Certifying the spin gap of a C₁₂H₁₂ non-Kekulé diradical with one square in the Pariser–Parr–Pople model

The molecule is C₁₂H₁₂, with the SMILES [CH2]C(=C)C=CC1=C(C=C)C([CH2])=C1. Its 12 carbons, numbered in that order, have one π orbital each, and the 12 bonds are 1–2–3, 4–5–6–7–8–9, 10–11, 2–4, 6–12, 7–10 and 10–12. The Hamiltonian is H = −t Σ hᵢⱼ + U Σ nᵢ↑nᵢ↓ + Σ Vᵢⱼ(nᵢ − 1)(nⱼ − 1), where hᵢⱼ = Σσ (c†ᵢσ cⱼσ + h.c.) hops along a bond. Here t = 2.4 eV and U = 11.13 eV. The geometry is idealized as flat, with bonds of 1.4 Å, regular rings, radial bonds from the rings and 120° angles in the chains; 1–2–4–5, 2–4–5–6, 4–5–6–7 and 6–7–8–9 are trans. The last sum has each pair of atoms once. At r Å apart, Vᵢⱼ is the Mataga–Nishimoto form U/(1 + Ur/14.4) rounded to 0.01 eV, which at the shortest distances gives 5.35 eV at 1.40 Å, 4.40 eV at 1.98 Å and 3.87 eV at 2.425 Å.

For 12 π electrons in this finite lattice model, E(S) is the lowest energy with total spin S. Which spin lies lowest, and by how much?

Bounds are rounded outwards (lower ones down, upper ones up). Gaps and ratios come from the rounded numbers.

The Hückel levels are ±5.732, ±4.447, ±2.908, ±2.656, ±0.991 and 0 (twice) eV, so 12 free electrons leave an open shell, with two in the two orbitals at 0 eV. That level is spanned by |1⟩ − |3⟩ and |7⟩ − |9⟩ − |12⟩, which share no atom. Atoms 1, 3, 4, 6, 8 and 10 form one sublattice, against six in the other, so Ovchinnikov's rule suggests S = 0. The table has the first four of the seven possible spins.

S | multiplets | free electrons | E(S) ≤ (Lanczos vector)
0 | 226,512 | −33.47 | −20.267
1 | 382,239 | −33.47 | −20.210
2 | 196,625 | −31.49 | −19.132
3 | 44,044 | −26.17 | −15.883

The trial states suggest Δ = E(1) − E(0) ≈ 0.057 eV, but a positive lower bound on Δ needs a lower bound on E(1) above −20.267 eV. We minimize ⟨H⟩ over moments for which ⟨A†B⟩ is a positive semidefinite matrix, and verify the dual solution in interval arithmetic. The sector enters as ⟨A†Z⟩ = 0 for Z = Σnᵢ − 12 and the total Sᶻ − S and S⁺, which annihilate a multiplet's top state. Moments are averaged over particle–hole conjugation. Rung 0 draws A and B from 1, cᵢσ, nᵢ, nᵢ↑nᵢ↓, cᵢ↑cᵢ↓ and the spins Sᵢ, and each later rung adds a family, all together with adjoints, spin-rotated images and i ↔ j.

rung | added | moments | seconds | E(0) ≥ | E(1) ≥ | Δ ≥ | Δ ≤
0 | – | 312 and 552 | 0.4 | −33.467 | −33.467 | −13.200 | 13.257
1 | nᵢ↓cᵢ↑ on the 12 atoms | 408 and 750 | 0.5 | −24.078 | −23.650 | −3.383 | 3.868
2 | c†ᵢσ cⱼσ′ and cᵢσ cⱼσ′ on the 12 bonds | 870 and 1855 | 4.9 | −22.451 | −22.011 | −1.744 | 2.241
3 | Sᶻᵢcⱼ↑ + S⁻ᵢcⱼ↓ on the 12 bonds | 1210 and 2535 | 9.1 | −21.296 | −21.105 | −0.838 | 1.086
4 | nᵢcⱼ↑ on the 12 bonds | 1750 and 3629 | 23 | −21.094 | −20.932 | −0.665 | 0.884

No rung proves Δ > 0: the last leaves 0.722 eV between the bounds on E(1), which is 13 times the expected gap. The differences of each rung's two lower bounds, 0.428, 0.440, 0.191 and 0.162 eV from rung 1 on, are only estimates. At rung 2, a rotation-invariant mixture with only ⟨S²⟩ ≥ 2 has 870 moments and gives E(1) ≥ −22.439 eV, a loss of 0.428 eV. Keeping Sᶻ = 1 but dropping the condition on S⁺ gives −22.047 eV, a loss of 0.036 eV.

Some uncertified moments at rung 4, beside the trial states', are:

moment | S = 0, optimum | S = 0, trial | S = 1, optimum | S = 1, trial
⟨Sᶻ₁⟩ | 0.000 | 0.000 | 0.259 | 0.289
⟨Sᶻ₂⟩ | 0.000 | 0.000 | −0.058 | −0.075
⟨Sᶻ₃⟩ | 0.000 | 0.000 | 0.258 | 0.285
⟨Sᶻ₄⟩ | 0.000 | 0.000 | 0.038 | 0.005
⟨Sᶻ₅⟩ | 0.000 | 0.000 | 0.001 | −0.007
⟨Sᶻ₆⟩ | 0.000 | 0.000 | −0.012 | −0.053
⟨Sᶻ₇⟩ | 0.000 | 0.000 | 0.161 | 0.213
⟨Sᶻ₈⟩ | 0.000 | 0.000 | −0.049 | −0.079
⟨h₁₂⟩ | 1.108 | 1.134 | 1.106 | 1.142
⟨h₂₃⟩ | 1.109 | 1.141 | 1.110 | 1.150
⟨h₂₄⟩ | 0.858 | 0.748 | 0.842 | 0.714
⟨h₄₅⟩ | 1.343 | 1.417 | 1.327 | 1.442
⟨h₅₆⟩ | 0.959 | 0.844 | 0.968 | 0.809
⟨h₆₇⟩ | 0.835 | 0.827 | 0.828 | 0.822
⟨h₆,₁₂⟩ | 1.023 | 1.084 | 1.010 | 1.107
⟨h₇₈⟩ | 1.023 | 0.965 | 1.030 | 0.973
electrons per orbital at −2.656 | 1.865 | 1.846 | 1.862 | 1.844
electrons per orbital at −0.991 | 1.675 | 1.662 | 1.625 | 1.680
electrons per orbital at 0.000 | 1.000 | 1.000 | 1.000 | 1.000
electrons per orbital at 0.991 | 0.325 | 0.338 | 0.376 | 0.320

For the plain Hubbard model on the same graph, in units of t, the first rungs give these lower bounds on Δ.

model | E(0) ≤ | E(1) ≤ | difference | rung 1 | rung 2 | rung 3
Hubbard, U = 1t | −11.401 | −11.394 | 0.007 | −0.203 | −0.198 | −0.076
Hubbard, U = 2t | −9.340 | −9.322 | 0.018 | −0.540 | −0.503 | −0.190
Hubbard, U = 4t | −6.479 | −6.452 | 0.027 | −0.971 | −0.882 | −0.330